A local average in the repulsive lattice gas on a two-dimensional net with coordination 4 and 6

The infinite net has sites A, B and C in each cell (x,y). The bonds are A–A(0,1), A–B, A–B(−1,0), A–C, A–C(0,−1), B–B(0,1), B–C, B–C(0,−1) and their translates, where a bare letter means cell 0. Each site holds n = 0 or 1 particles. The Boltzmann weight has a factor (2/3)^(nᵢnⱼ) for each bond. Bound ⟨nᵢ⟩ on site B, averaged over the lattice's symmetries, in any periodic Gibbs state.

Bounds are rounded outwards (lower ones down, upper ones up), and the gaps between them come from the printed numbers.

Averaging over lattice symmetries keeps a state Gibbs. In a Gibbs state any finite set of free sites has Boltzmann probabilities given its boundary (the Dobrushin–Lanford–Ruelle equations), but the boundary's distribution is unknown. So any quantity's average lies between its least and greatest conditional mean, and terms that average to zero by symmetry may be added to it first. The tables give these conditional means, with one boundary state for each distinct row of means, and in each ⟨X⟩ is the wanted average.

Let site 0 = A be free, with the boundary 1 = A(0,1), 2 = A(0,−1), 3 = B, 4 = B(−1,0), 5 = C, 6 = C(0,−1). Take X = n₀ and Y = (n₁ + n₂ + n₃ + n₄)/4. By symmetry ⟨X⟩ = ⟨Y⟩.
boundary | odds 0:1 | X | Y | X − (5/21)(X − Y) | X − (1/4)(X − Y)
000000 | 1:1 | 1/2 | 0 | 0.381 | 3/8
000001 | 3:2 | 2/5 | 0 | 0.305 | 0.300
000011 | 9:4 | 4/13 | 0 | 0.234 | 0.231
000100 | 3:2 | 2/5 | 1/4 | 0.364 | 0.363
000101 | 9:4 | 4/13 | 1/4 | 0.294 | 0.293
000111 | 27:8 | 8/35 | 1/4 | 229/980 | 0.234
001100 | 9:4 | 4/13 | 1/2 | 0.353 | 0.356
001101 | 27:8 | 8/35 | 1/2 | 0.293 | 0.296
001111 | 81:16 | 16/97 | 1/2 | 0.245 | 0.249
011100 | 27:8 | 8/35 | 3/4 | 0.353 | 0.359
011101 | 81:16 | 16/97 | 3/4 | 0.304 | 0.311
011111 | 243:32 | 32/275 | 3/4 | 0.267 | 0.275
111100 | 81:16 | 16/97 | 1 | 0.364 | 0.374
111101 | 243:32 | 32/275 | 1 | 0.327 | 0.337
111111 | 729:64 | 64/793 | 1 | 0.300 | 0.311
X − (5/21)(X − Y) is least at 000111, so ⟨X⟩ ≥ 229/980. X − (1/4)(X − Y) is greatest at 000000, so ⟨X⟩ ≤ 3/8.

Let sites 0 = C(0,−1) and 1 = A be free, with the boundary 2 = A(0,−1), 3 = B(0,−1), 4 = B, 5 = A(0,1), 6 = B(−1,0), 7 = C. Take X = n₁ and Y = (n₂ + n₃ + n₄ + n₅ + n₆)/5. By symmetry ⟨X⟩ = ⟨Y⟩.
boundary | odds 00:01:10:11 | X | Y | X − (3/11)(X − Y) | X − (5/18)(X − Y)
000000 | 3:3:3:2 | 5/11 | 0 | 0.331 | 0.328
000001 | 9:6:9:4 | 5/14 | 0 | 0.260 | 0.258
000010 | 9:6:9:4 | 5/14 | 1/5 | 0.314 | 0.313
000011 | 27:12:27:8 | 10/37 | 1/5 | 511/2035 | 0.251
000110 | 27:12:27:8 | 10/37 | 2/5 | 0.306 | 0.306
000111 | 81:24:81:16 | 20/101 | 2/5 | 0.253 | 0.254
001000 | 27:18:18:8 | 26/71 | 1/5 | 0.321 | 0.320
001001 | 81:36:54:16 | 52/187 | 1/5 | 0.257 | 0.256
001010 | 81:36:54:16 | 52/187 | 2/5 | 0.311 | 0.312
001011 | 243:72:162:32 | 104/509 | 2/5 | 0.258 | 0.259
001110 | 243:72:162:32 | 104/509 | 3/5 | 0.312 | 0.314
001111 | 729:144:486:64 | 0.146 | 3/5 | 0.270 | 0.272
010000 | 9:9:6:4 | 13/28 | 1/5 | 0.392 | 197/504
010010 | 27:18:18:8 | 26/71 | 2/5 | 0.375 | 0.376
010110 | 81:36:54:16 | 52/187 | 3/5 | 0.366 | 0.367
011000 | 81:54:36:16 | 70/187 | 2/5 | 0.381 | 0.381
011001 | 243:108:108:32 | 140/491 | 2/5 | 0.316 | 0.317
011010 | 243:108:108:32 | 140/491 | 3/5 | 0.371 | 0.373
011011 | 729:216:324:64 | 0.210 | 3/5 | 0.316 | 0.318
011110 | 729:216:324:64 | 0.210 | 4/5 | 0.371 | 0.374
011111 | 2187:432:972:128 | 0.151 | 4/5 | 0.328 | 0.331
101001 | 729:216:324:64 | 0.210 | 2/5 | 0.262 | 0.263
101011 | 2187:432:972:128 | 0.1506 | 3/5 | 0.273 | 0.275
101111 | 6561:864:2916:256 | 0.106 | 4/5 | 0.295 | 0.299
111000 | 729:324:216:64 | 0.291 | 3/5 | 0.375 | 0.377
111001 | 2187:648:648:128 | 0.215 | 3/5 | 0.320 | 0.322
111010 | 2187:648:648:128 | 0.2149 | 4/5 | 0.374 | 0.377
111011 | 6561:1296:1944:256 | 0.1543 | 4/5 | 0.330 | 0.334
111110 | 6561:1296:1944:256 | 0.154 | 1 | 0.385 | 0.389
111111 | 19683:2592:5832:512 | 0.1085 | 1 | 0.352 | 0.356
X − (3/11)(X − Y) is least at 000011, so ⟨X⟩ ≥ 511/2035. X − (5/18)(X − Y) is greatest at 010000, so ⟨X⟩ ≤ 197/504.

Using every such identity gives a linear program for the boundary states' probabilities. Each row below adds one set of free sites, which replaces any that it contains. Gaps are relative to |⟨nᵢ⟩|, which is 0.314 at the last row's midpoint.
region added | unknowns | ⟨nᵢ⟩ ≥ | ⟨nᵢ⟩ ≤ | gap | time
each single site | 47 | 0.309 | 0.328 | 6.1% | 0.02 s
C(0,−1), A | 64 | 0.3113 | 0.3211 | 3.1% | 0.02 s
A, B | 148 | 0.3115 | 0.3211 | 3.1% | 0.04 s
A, A(0,1) | 420 | 0.3132 | 0.3157 | 0.80% | 0.2 s
C(0,−1), A, C | 396 | 0.3132 | 0.3157 | 0.80% | 0.2 s
C(0,−1), A, B | 384 | 0.3132 | 0.3157 | 0.80% | 0.1 s
C(0,−1), A, B, C | 296 | 0.3132 | 0.3157 | 0.80% | 0.06 s
C(0,−1), A, B, C, A(0,1) | 256 | 0.31392 | 0.31490 | 0.31% | 0.2 s
C(0,−1), A, B, C, A(0,1), C(0,1) | 256 | 0.31392 | 0.31490 | 0.31% | 0.3 s
C(0,−1), A, B, C, A(0,1), B(0,1), C(0,1) | 76 | 0.31392 | 0.31490 | 0.31% | 0.07 s

In row 9, the range is [0.1973, 0.4014] from one region and its own symmetries alone, [0.3128, 0.3178] with identities between single sites and [0.3139, 0.3150] with those between pairs. The largest shifts, in total variation, that each neighbour alone can cause in a site's distribution sum to as much as 6×1/10 = 0.600, so Dobrushin's criterion proves the Gibbs state unique. With the weight (2/3)^(nᵢnⱼ) changed to w^(nᵢnⱼ), row 9 gives [0.2089, 0.2179] at w = 1/3, [0.2553, 0.2590] at w = 1/2, [0.3745, 0.3748] at w = 4/5 and [0.4160, 0.4161] at w = 7/8.